N-representability conditions beyond T1 and T2: 8 electrons in 6 orbitals of CoH(NH₂)⁻ with its Co–N bond stretched to 2.15 Å

CoH(NH₂)⁻, linear at the metal, with its Co–N bond stretched from 1.86 to 2.15 Å. It lies in the yz plane. Bond lengths in Å: Co–H2 1.55. We keep 8 electrons in 6 localized RHF/def2-SVP orbitals, and freeze the other 30. Filled in the mean field: 1 = dx²−y²(Co), 2 = dyz(Co), 3 = σ(Co–H2), 4 = sd(Co). Empty: 5 = σ*(Co–H2), 6 = dxy(Co).

H = Σ h_pq E_pq + ½ Σ (pq|rs)(E_pq E_rs − δ_qr E_ps), where E_pq = a_p†a_q + b_p†b_q, and a and b annihilate up and down electrons. Our bounds are for this finite model, defined by these rounded integrals, with h_pq = h_qp, (pq|rs) = (qp|rs) = (rs|pq) and all others zero. All energies are in millihartree.
h11 = −4993, h22 = −4974, h33 = −2815, h44 = −3841, h55 = −2819, h66 = −4922, h13 = −12, h14 = 34, h15 = −27, h34 = 561, h35 = −342, h45 = 1119
(11|11) = 959, (11|22) = 877, (11|33) = 360, (11|44) = 654, (11|55) = 492, (11|66) = 903, (22|22) = 942, (22|33) = 376, (22|44) = 666, (22|55) = 502, (22|66) = 863, (33|33) = 516, (33|44) = 327, (33|55) = 360, (33|66) = 358, (44|44) = 543, (44|55) = 416, (44|66) = 646, (55|55) = 388, (55|66) = 487, (66|66) = 927
(12|12) = 36, (13|13) = 3, (14|14) = 29, (15|15) = 15, (16|16) = 20, (23|23) = 7, (24|24) = 16, (25|25) = 11, (26|26) = 36, (34|34) = 25, (35|35) = 78, (36|36) = 3, (45|45) = 96, (46|46) = 29, (56|56) = 14
(11|13) = 1, (11|14) = 1, (11|15) = 1, (11|34) = −103, (11|35) = 91, (11|45) = −218, (22|13) = 3, (22|14) = −15, (22|15) = 10, (22|34) = −112, (22|35) = 90, (22|45) = −231, (33|34) = −37, (33|35) = −94, (33|45) = −49, (44|14) = 1, (44|34) = −78, (44|35) = 65, (44|45) = −159, (55|34) = −55, (55|35) = −1, (55|45) = −100, (66|14) = 1, (66|15) = 1, (66|34) = −100, (66|35) = 89, (66|45) = −212
(12|23) = −5, (12|24) = 7, (12|25) = −6, (13|14) = −5, (13|15) = 6, (14|15) = −14, (23|24) = −5, (23|25) = 6, (24|25) = −9, (34|35) = −11, (34|45) = 45, (35|45) = −35, (36|46) = −4, (36|56) = 6, (46|56) = −13

We want a narrow window on the energy E of the lowest singlet. What should we reach for if even the three-index conditions T1 and T2 aren't enough? The variational 2-RDM (two-electron reduced density matrix) lower bound, or bootstrap, is a semidefinite program. Its unknowns are the one- and two-body moments (expectation values), and it minimizes ⟨H⟩ under conditions that the true state meets. The moments that it finds, the minimizer, need not be those of any state. They can be taken real, and averaged over spin rotations and the changes of orbitals' signs that leave H unchanged. We start with the sum rules ⟨N⟩ = 8, ⟨E_pq N⟩ = 8⟨E_pq⟩ and ⟨S²⟩ = 0, and with ⟨O†O⟩ ≥ 0 for every O that removes two electrons (the P condition), adds two (Q) or moves one (G). Once we have added the three-index conditions, we set a target for the gap. At each step we try several further conditions, and keep the cheapest that meets the target, or else the cheapest that gains at least three quarters as much as the best.

For orbital 1, say, α1 = a1†a1, β1 = b1†b1, α1′ = 1 − α1, n1 = E11, m1 = 2 − n1, S1 is its spin, and z1 projects on zero occupation. A configuration lists the number of electrons in each orbital. The upper bound comes from a trial state, here the lowest singlet eigenvector, at −17521.705. Its main configurations, with their weights rounded down, are 222200 74.7%, 202202 18.7%, 122102 2.0%, 222020 1.3%, 222002 1.1%, 220220 0.37%. Numbers are computed in floating point unless they are called proved. Proved bounds are rounded outwards. Unproved energies and gains can be off by 1 in their last digit, as we round them so that they add up. Working uses the printed numbers, an expectation value given without working uses the unrounded moments, and a 0 may be a small number rounded.

P, Q and G give −17528.685, which leaves a gap of 6.980. We show a few of the moments, rounded, in units of 10⁻⁴. We mostly pick ones that differ a lot from the trial state's, or that a test below depends on.
moment | meaning | trial state | minimizer
m1 | holes in dx²−y²(Co) | 253 | 1675
n6 | electrons in dxy(Co) | 4577 | 7238
m1m3 | holes in dx²−y²(Co) times holes in σ(Co–H2) | 8 | 289
m1n6 | holes in dx²−y²(Co) times electrons in dxy(Co) | 500 | 3339
S1·S4 | spin correlation of dx²−y²(Co) and sd(Co) | −156 | −475
E54 | an electron from sd(Co) to σ*(Co–H2) | 366 | 430
E41E51 | electrons from dx²−y²(Co) to sd(Co) and from dx²−y²(Co) to σ*(Co–H2) | 20 | 314
Against the trial state, the minimizer changes the terms of H that move no electrons by +13.34. Among the others, it saves most on moving an electron from sd(Co) to σ*(Co–H2) (−5.27), then a pair from dx²−y²(Co) to dyz(Co) (−4.58), then an electron from σ(Co–H2) to σ*(Co–H2) (−3.31).
With K = n5 + n6 electrons excited, ⟨K(K − 1)⟩/⟨K⟩ would be 1 for double excitations alone. It is 1.08 in the trial state and 1.27 in the minimizer, whose excitations come in larger bunches.

Erdahl's T1 condition is ⟨O†O + OO†⟩ ≥ 0 for any sum O of products of three annihilators. The three-body terms cancel. T2 is like T1, but for products of a creator followed by two annihilators. The negative eigenvalues of the whole T1 matrix, over spin orbitals, add up to −946 in those units, with most weight on products of the orbitals 345 (20%), 445 (18%), 245 (18%) and 355 (13%). Those of T2 add up to −13585, led by 6†45 (6%), 1†45 (5%), 1†35 (3%) and 6†35 (3%).

To find the numbered tests, we scan thousands of simple inequalities at the minimizer, and pick a few that it breaks, favouring short ones with a large estimated gain.

(1) X = β3′ + α6 − α1′ takes integer values, so X(X − 1) ≥ 0.
⟨½X(X − 1)⟩ = ⟨α1′ − α1′β3′ − α1′α6 + β3′α6⟩ = 838 − 119 − 838 + 96 = −23, which is impossible. The trial state gives 15.9.

(2) This tests the amplitude for moving two electrons from dx²−y²(Co) to sd(Co) and σ*(Co–H2) with the T2 operators u = b1†a4a5, v = b4†a1a4 and w = b5†a1a5, writing (u,v) for ⟨u†v + vu†⟩.
(u,u) = ⟨β1′α4α5 + β1α4′α5′⟩ = ⟨α4′ − β1′α4′ + β1′α5 − α4′α5⟩ = 883 − 425 + 109 − 343 = 224
(v,v) = ⟨α1α4β4′ + α1′α4′β4⟩ = ⟨β4′ + α1′α4′ − α1′β4′ − α4′β4′⟩ = 883 + 108 − 425 − 597 = −31, which is already impossible
(w,w) = ⟨α1α5β5′ + α1′α5′β5⟩ = ⟨α5 − α1′α5 + α1′β5 − α5β5⟩ = 443 − 153 + 109 − 378 = 21
(u,v) = ⟨a5†b4†b1a1⟩ = 157
(u,w) = ⟨−a4†b5†b1a1⟩ = −157
(v,w) = ⟨−a4†b5†b4a5⟩ = 4
For O = u − v + w, (O,O) = 224 + (−31) + 21 − 2(157) + 2(−157) − 2(4) = −422, which is impossible. The trial state gives 152.

T2′ extends T2 by letting each of its two squares add its own single annihilators, on any of the same orbitals, to O.
Adding all of T1, which costs 2695, leaves 3.457. Adding all of T2′ as well, which costs 30201, leaves 0.530.

Step 1. Together they give −17522.235, which leaves a gap of 0.530. We set a target of 0.04.
moment | meaning | trial state | minimizer
m1 | holes in dx²−y²(Co) | 253 | 581
n6 | electrons in dxy(Co) | 4577 | 5112
m1n6 | holes in dx²−y²(Co) times electrons in dxy(Co) | 500 | 1159
E54 | an electron from sd(Co) to σ*(Co–H2) | 366 | 390
E21² | a pair from dx²−y²(Co) to dyz(Co) | −216 | −406
Against the trial state, the minimizer changes the terms of H that move no electrons by +1.27. Among the others, it saves most on moving an electron from sd(Co) to σ*(Co–H2) (−0.80), then a pair from dx²−y²(Co) to dyz(Co) (−0.69).

We can ask that a few orbitals have a positive reduced density matrix, with only the electron numbers and spins that the other orbitals can complete. Its higher moments are new unknowns, shared with any other condition on those orbitals.
A condition's cost is its number of Lagrange multipliers: one for an equation or inequality, and r(r + 1)/2 for each spin block with r rows, which makes 2034 for P, Q and G. Its least eigenvalue is that of its matrix at the current minimizer, in the moments' units, with a row for each distinct product of operators. Its gain is the rise in the bound when we add it and solve again. A density matrix has a row for each allowed state. Higher moments are chosen to make the least eigenvalue as large as possible, even where kept conditions share them.
To search for good orbitals for a type and size of condition, we find its least eigenvalue on up to 20 sets, and try those where it is lowest.
condition | cost | least eigenvalue | gain
density matrix of {4,5,6} | 91 | −0.73 | 0.018
density matrix of {1,2,4,5} | 507 | −0.90 | 0.134
density matrix of {1,4,5,6} | 507 | −1.4 | 0.271
density matrix of {3,4,5,6} | 507 | −0.64 | 0.172
density matrices of all triples | 1820 | −0.74 | 0.142
We keep the density matrix of {1,4,5,6}, and the gap falls to 0.259.

Step 2.
moment | meaning | trial state | minimizer
m1 | holes in dx²−y²(Co) | 253 | 387
n6 | electrons in dxy(Co) | 4577 | 4756
m1n6 | holes in dx²−y²(Co) times electrons in dxy(Co) | 500 | 770
E53 | an electron from σ(Co–H2) to σ*(Co–H2) | 127 | 114
E54 | an electron from sd(Co) to σ*(Co–H2) | 366 | 373

The Brillouin conditions are ⟨[H, E_pq]⟩ = 0, which holds in any eigenstate.
condition | cost | least eigenvalue | gain
Brillouin conditions | 15 | – | 0.001
density matrix of {2,3,5} | 91 | −0.14 | 0.006
density matrix of {1,3,4,5} | 507 | −0.14 | 0.157
density matrix of {2,3,4,5} | 507 | −0.27 | 0.080
density matrix of {3,4,5,6} | 507 | −0.22 | 0.087
We keep the density matrix of {1,3,4,5}, and the gap falls to 0.102.

Step 3. The unit is now 10⁻⁵.
moment | meaning | trial state | minimizer
m1 | holes in dx²−y²(Co) | 2532 | 3031
z1 | dx²−y²(Co) empty | 80 | 291
m1n6 | holes in dx²−y²(Co) times electrons in dxy(Co) | 5002 | 5982
E54 | an electron from sd(Co) to σ*(Co–H2) | 3664 | 3686
E21² | a pair from dx²−y²(Co) to dyz(Co) | −2157 | −2400

condition | cost | least eigenvalue | gain
density matrix of {1,2,6} | 91 | −0.18 | 0.001
density matrix of {1,2,5,6} | 507 | −1.2 | 0.011
density matrix of {2,3,4,5} | 507 | −1.2 | 0.014
density matrix of {3,4,5,6} | 507 | −1.6 | 0.021
We keep the density matrix of {3,4,5,6}, and the gap falls to 0.081.

Step 4.
moment | meaning | trial state | minimizer
m1 | holes in dx²−y²(Co) | 2532 | 2966
z1 | dx²−y²(Co) empty | 80 | 281
m1n6 | holes in dx²−y²(Co) times electrons in dxy(Co) | 5002 | 5872
E54 | an electron from sd(Co) to σ*(Co–H2) | 3664 | 3661
E21² | a pair from dx²−y²(Co) to dyz(Co) | −2157 | −2460
Against the trial state, the minimizer changes the terms of H that move no electrons by +0.254. Among the others, it saves most on moving an electron from sd(Co) to σ*(Co–H2) (−0.113), then a pair from dx²−y²(Co) to dyz(Co) (−0.109), then a pair from dyz(Co) to σ*(Co–H2) (−0.085).

condition | cost | least eigenvalue | gain
density matrix of {1,2,4} | 91 | −0.02 | 0.000
density matrix of {1,2,3,5} | 507 | −0.29 | 0.014
density matrix of {1,2,5,6} | 507 | −0.98 | 0.012
density matrix of {2,3,4,5} | 507 | −0.36 | 0.018
We keep the density matrix of {2,3,4,5}, and the gap falls to 0.063.

We stop here, at our limit of four steps.

These four additions cost 2028, and fall short of the target. Leaving out each addition in turn would lose 0.141, 0.081, 0.025 and 0.018. With our additions but without T2′, the gap would be 0.376.

For the conditions that we kept, the Lagrange multipliers write H as a constant plus terms with nonnegative expectation values (a sum-of-squares certificate, too long to print). Rounding them and the trial state, checking in exact arithmetic and rounding the result outwards proves −17521.769 ≤ E ≤ −17521.705.
Evaluating the certificate in the trial state shows where the remaining gap is, rounded so as to add up: 0.013 in Q, 0.030 in all of T2′, 0.002 in the density matrix of {1,4,5,6}, 0.010 in the density matrix of {1,3,4,5}, 0.002 in the density matrix of {3,4,5,6} and 0.006 in the density matrix of {2,3,4,5}. The other conditions have under 0.001 each.